The scattering length of the potential e^(−3r) (1 − e^(−r))³ in the s wave, bounded by its Born series

In the continuum in three dimensions, H = −∇² + g v(r) (ħ = 1, mass ½), with v(r) = e^(−3r) (1 − e^(−r))³. At zero energy and ℓ = 0 the radial function R approaches 1 − a/r. How tightly do N Born terms confine a at g = 250 and g = −64, and what changes with v multiplied by e^(−r)?

Bounds are rounded outwards (lower ones down, upper ones up), as is the limit on the eigenvalues x, but coefficients in formulas go to the nearest. Percentages, except shares of μ, come from the printed numbers.

Expand r R = Σ(−g)ⁿfₙ from the free solution f₀ = r. Later orders are bounded and solve −fₙ₊₁″ = v fₙ with fₙ₊₁(0) = 0. Then a = m₀g − m₁g² + m₂g³ − …, with mₙ = fₙ₊₁(∞).

v f₀ = r e^(−3r) − 3r e^(−4r) + 3r e^(−5r) − r e^(−6r)
f₁ = 2059/108000 − (2/27 + r/9)e^(−3r) + (3/32 + 3r/16)e^(−4r) − (6/125 + 3r/25)e^(−5r) + (1/108 + r/36)e^(−6r)
m₀ = 2059/108000 ≈ 0.01906481
m₁ ≈ 0.0002250416, m₂ ≈ 2.779650×10⁻⁶, m₃ ≈ 3.448682×10⁻⁸, m₄ ≈ 4.280987×10⁻¹⁰, m₅ ≈ 5.314507×10⁻¹²

These are moments of a positive measure μ on the eigenvalues x of the Birman–Schwinger kernel K = √v (−∇²)⁻¹ √v, and a = ∫ g dμ/(1 + gx). Here Tr K = 19/1200 ≈ 0.015833 and Tr K² ≈ 0.00015711, which exceeds each x², so 0 < x < 1/79. For g > −79, Jensen's inequality for dμ shows that (2059g/108000)/(1 + 0.0118040g) is below a for repulsion and above it for attraction. For x dμ it gives a ≤ 2059g/108000 − 0.000225042g²/(1 + 0.0123517g). For (1 − 79x)dμ, whose mean is (m₁ − 79m₂)/(m₀ − 79m₁) ≈ 0.00423566, it gives a ≥ 0.00193351g/(1 + 0.00423566g) + 0.0171313g/(1 + g/79). With m₀m₂ − m₁² ≈ 2.3498×10⁻⁹, m₀m₃ − m₁m₂ ≈ 3.1948×10⁻¹¹ and m₁m₃ − m₂² ≈ 3.4515×10⁻¹⁴, the two-point Gauss rule sharpens the first formula to (2059g/108000 + 0.0000341651g²)/(1 + 0.0135961g + 0.0000146885g²). Decimals are shown rounded, while these formulas, the Born sums and the bounds use unrounded ones. The tables use such rules for N moments, fixing nodes at the ends of the range as needed (Radau, Lobatto), and gaps are relative to a as found by direct integration.

At g = 250 the series diverges, its radius being below m₀/m₁ ≈ 84.72:
N | Born sum | lower | upper | gap
1 | 4.766 | 1.14 | 4.77 | 279%
2 | −9.299 | 1.206 | 1.389 | 14%
3 | 34.13 | 1.263 | 1.326 | 4.8%
4 | −100.6 | 1.2979 | 1.316 | 1.4%
5 | 317.5 | 1.29835 | 1.29939 | 0.080%
6 | −980.0 | 1.2992542 | 1.299348 | 0.0072%
Direct integration (uncertified) gives 1.2992584, so the upper bound has 92% of the slack at N = 4.

At g = −64 the sector has no bound state, since 64 < 79:
N | Born sum | lower | upper | gap
1 | −1.220 | −6.43 | −1.22 | 92%
2 | −2.142 | −6.08 | −4.98 | 19%
3 | −2.871 | −5.95 | −5.620 | 5.8%
4 | −3.449 | −5.81 | −5.6848 | 2.2%
5 | −3.909 | −5.6913 | −5.686132 | 0.091%
6 | −4.274 | −5.68632 | −5.68616908 | 0.0027%
Direct integration (uncertified) gives −5.68616948, so the four-term sum misses by 39% and the Gauss rule by 0.024%.

With v multiplied by e^(−r):
v f₀ = r e^(−4r) − 3r e^(−5r) + 3r e^(−6r) − r e^(−7r)
f₁ = 64171/12348000 − (1/32 + r/16)e^(−4r) + (6/125 + 3r/25)e^(−5r) − (1/36 + r/12)e^(−6r) + (2/343 + r/49)e^(−7r)
m₀ = 64171/12348000 ≈ 0.005196874
m₁ ≈ 0.00002110244, m₂ ≈ 8.954585×10⁻⁸, m₃ ≈ 3.816130×10⁻¹⁰
Now Tr K = 319/58800 ≈ 0.0054252, so 0 < x < 1/184. For g > −184, 0.00373057g/(1 + 0.00352048g) + 0.00146630g/(1 + g/184) ≤ a ≤ 0.00519687g − 0.0000211024g²/(1 + 0.00424339g). At g = 250 that is 0.6514 ≤ a ≤ 0.6593, around the integrated 0.657902, a gap of 1.2% instead of 4.8%. The Gauss rule (0.00519687g + 3.15296×10⁻⁶ g²)/(1 + 0.00466731g + 1.72136×10⁻⁶ g²) gives a ≥ 0.657875. Numerically, the largest x is 1/234.5 instead of 1/80.55, and its share of μ 95% again.